Charge transfer with four strictly correlated electrons on 8 sites of a triangular lattice

A finite lattice model has four electrons, at most one per site. Along two unit vectors at 60°, the sites are A (1,0), B (0,1), C (6,0), D (5,1), E (3,2), F (4,2), G (5,2), H (3,3):

   A         C
  B         D
         E F G
          H

The Coulomb pair energy 60/r is rounded to w = 60, 35, 30, 23, 20, 17, 17, 14, 13, 12, 11, 11 at squared distances r² = 1, 3, 4, 7, 9, 12, 13, 19, 21, 25, 28, 31. For 0 ≤ x ≤ 0.85 the mean occupations are ρ = A 0.4, B 0.15 + x, C 0.95 − x, D 0.5, E 1 − x, F 0.05 + x, G 0.6, H 0.35. A plan is a mixture of configurations (lists of occupied sites) with these means, and V(x) is the least mean repulsion of any plan.

The pair energies are
   B  C  D  E  F  G  H
A 60 12 13 17 14 11 14
B    11 12 17 13 11 14
C       60 23 30 35 20
D          35 60 60 30
E             60 30 60
F                60 60
G                   35

Lower bounds. For a potential u on the sites, let c be the least of repulsion minus summed u over the 70 configurations. Averaging over a plan gives V(x) ≥ c + Σ u_i ρ_i(x), a line of slope u_B + u_F − u_C − u_E. Each u below is optimal at the stated x, and a configuration that attains c is in brackets.
1. At x = 0, u = (1, 0, 78, 116, 82, 111, 86, 71) has c = 128 − 247 = −119 (ACEG) and Σuρ = 296.5 − 49x, so V ≥ 177.5 − 49x.
2. At x = 0.85, u = (9, 8, 0, 41, 31, 67, 38, 26) has c = 172 − 125 = 47 (ABDF) and Σuρ = 91.55 + 44x, so V ≥ 138.55 + 44x.
3. Lines 1 and 2 cross at x ≈ 0.42, where u = (1, 0, 72, 110, 78, 111, 84, 72) has c = 128 − 235 = −107 (ACEG) and Σuρ = 282.95 − 39x, so V ≥ 175.95 − 39x.
4. Lines 1 and 3 cross at x ≈ 0.16, where u = (1, 0, 72, 110, 81, 111, 84, 75) has c = 128 − 238 = −110 (ACEG) and Σuρ = 287 − 42x, so V ≥ 177 − 42x.
5. Lines 2 and 3 cross at x ≈ 0.45, where u = (9, 8, 0, 40, 31, 66, 37, 25) has c = 172 − 123 = 49 (ABDF) and Σuρ = 90.05 + 43x, so V ≥ 139.05 + 43x.
6. Lines 1 and 4 cross at x ≈ 0.07, where u = (1, 0, 75, 113, 81, 111, 84, 72) has c = 128 − 241 = −113 (ACEG) and Σuρ = 290.3 − 45x, so V ≥ 177.3 − 45x.

Upper bounds. At both ends, and wherever the highest line changes, a plan attains it:
x = 0: 0.35 ACEG + 0.35 CDEH + 0.15 BCEG + 0.05 ADEG + 0.05 CDEF + 0.05 CDEG costs 0.35·128 + 0.35·228 + 0.15·127 + 0.05·166 + 0.05·268 + 0.05·243 = 177.5.
Lines 1 and 6, x = 0.2/4 = 0.05: 0.35 CDEH + 0.3 ACEG + 0.15 BCEG + 0.1 ADEG + 0.05 BCDF + 0.05 CEFG costs 0.35·228 + 0.3·128 + 0.15·127 + 0.1·166 + 0.05·186 + 0.05·238 = 175.05.
Lines 6 and 4, x = 0.3/3 = 0.1: 0.25 ACEG + 0.25 CDEH + 0.15 ADEG + 0.1 BCDH + 0.1 BCEG + 0.1 CEFG + 0.05 BCEF costs 0.25·128 + 0.25·228 + 0.15·166 + 0.1·147 + 0.1·127 + 0.1·238 + 0.05·154 = 172.8.
Lines 4 and 3, x = 1.05/3 = 0.35: 0.4 ADEG + 0.25 BCFH + 0.1 BCDH + 0.1 BCEG + 0.1 CEFG + 0.05 BCEF costs 0.4·166 + 0.25·148 + 0.1·147 + 0.1·127 + 0.1·238 + 0.05·154 = 162.3.
Lines 3 and 5, x = 36.9/82 = 0.45: 0.4 ADEG + 0.35 BCFH + 0.1 BCFG + 0.1 BDEG + 0.05 BCEF costs 0.4·166 + 0.35·148 + 0.1·160 + 0.1·165 + 0.05·154 = 158.4.
Lines 5 and 2, x = 0.5: 0.35 BCFH + 0.3 ADEG + 0.15 BDEG + 0.1 BCFG + 0.05 ABDF + 0.05 AEFG costs 0.35·148 + 0.3·166 + 0.15·165 + 0.1·160 + 0.05·172 + 0.05·192 = 160.55.
x = 0.85: 0.35 ABFG + 0.35 BDFH + 0.1 BCFG + 0.1 BDEG + 0.05 ABDF + 0.05 BEFG costs 0.35·169 + 0.35·189 + 0.1·160 + 0.1·165 + 0.05·172 + 0.05·191 = 175.95.
Mixing neighbouring plans attains it in between, so V is exact throughout. Its greatest sag below its end-to-end chord is 18.28, and relative to that the largest gap was 14% with 2 lines, 3.2% with 3 and 0.47% with 4 or 5.

At a kink two potentials are optimal, so their difference stops a combination of counts n from fluctuating:
x | slope | in every optimal plan
0.05 | −49 → −45 | n(H) − n(E) − 2n(G) − 3n(CD) = −6, and also n(CDG) = 2
0.1 | −45 → −42 | n(H) − n(CD) = −1
0.35 | −42 → −39 | n(EH) = 1
0.45 | −39 → 43 | 55n(AB) + 2n(F) − 23n(D) − 25n(C) = 32, and also n(AB) = 1
0.5 | 43 → 44 | n(DFGH) = 2
For any bias b between −39 and 43, V(x) − bx is least at x = 0.45.